Bound states of a network with three attractive vertices and two leads

The wires are AB, AF, BC, BD, CF, DE of length 1. Half-infinite leads start at A and B. A continuous ψ has the energy ∫ψ′² + Σαψ(vertex)², with α = −2 at A, B and C; α = 0 at E; α = 1 at D and F. Count the levels λ = −κ² below the continuum, and bound them.

Bounds on λ and κ are rounded outwards (lower ones down, upper ones up), and for the supersolution κ coth κℓ is rounded down and κ/sinh κℓ up. Percentages and factors come from the printed bounds, and are rounded up.

For given vertex values, named after the vertices, the least energy is approached with ψ linear on the wires and nearly constant on the leads:

B² + 3D² + E² + 3F² − 2AB − 2AF − 2BC − 2BD − 2CF − 2DE
= (E − D)² + 2(D − B/2)² + (1/2)(B − 2A − 2C)² − 2(A + C + F/2)² + (7/2)F².

With one negative square, there is exactly one negative level. Only five squares appear, so there is also a bounded solution at exactly zero energy.

Cutting every wire at its midpoint lowers all levels, and forcing ψ = 0 at a vertex's neighbours raises the lowest. Either way, each attractive vertex is left at the centre of a star, whose κ solves one equation.

vertex | cut star | pinned star
A | κ[1 + 2 tanh(κ/2)] = 2, κ ≤ 1.028 | unbound: Σ1/ℓ = 2 ≥ 2
B | κ[1 + 3 tanh(κ/2)] = 2, κ ≤ 0.889 | unbound: Σ1/ℓ = 3 ≥ 2
C | κ[2 tanh(κ/2)] = 2, κ ≤ 1.544 | unbound: Σ1/ℓ = 2 ≥ 2

So λ₁ ≥ −2.39. No pinned star binds, though the network does.

For given vertex values, the least energy plus κ²∫ψ² is a quadratic form. Its matrix Q has the diagonal α + κ×(leads) + Σκ coth κℓ and the off-diagonals −κ/sinh κℓ. At κ = 1.02, (κ coth κℓ, κ/sinh κℓ) is (1.324, 0.846) for ℓ = 1. Rounded down and applied to (22, 24, 55, 7, 5, 18), Q gives

A: 1.668×22 − 0.846×(24 + 18) = 1.164
B: 2.992×24 − 0.846×(22 + 55 + 7) = 0.744
C: 0.648×55 − 0.846×(24 + 18) = 0.108
D: 3.648×7 − 0.846×(24 + 5) = 1.002
E: 1.324×5 − 0.846×7 = 0.698
F: 3.648×18 − 0.846×(22 + 55) = 0.522

Such a positive vector with no negative row (a supersolution) makes Q positive semidefinite, so λ₁ ≥ −1.0404. In general Q has one negative pivot for each level below −κ². Take the pivots from A to F.

At κ = 1.011 they are 1.65, 2.53, 0.355, 3.13, 1.09, 0.0068, and at 1.01 the negative one is F's −0.020, so −1.0222 ≤ λ₁ ≤ −1.0201.

Against that upper bound, κ² of the deepest cut star overstates the binding energy by at most a factor of 2.4, and the supersolution, with κ set just above the numerical ground state's, overstates it by at most 2.0%.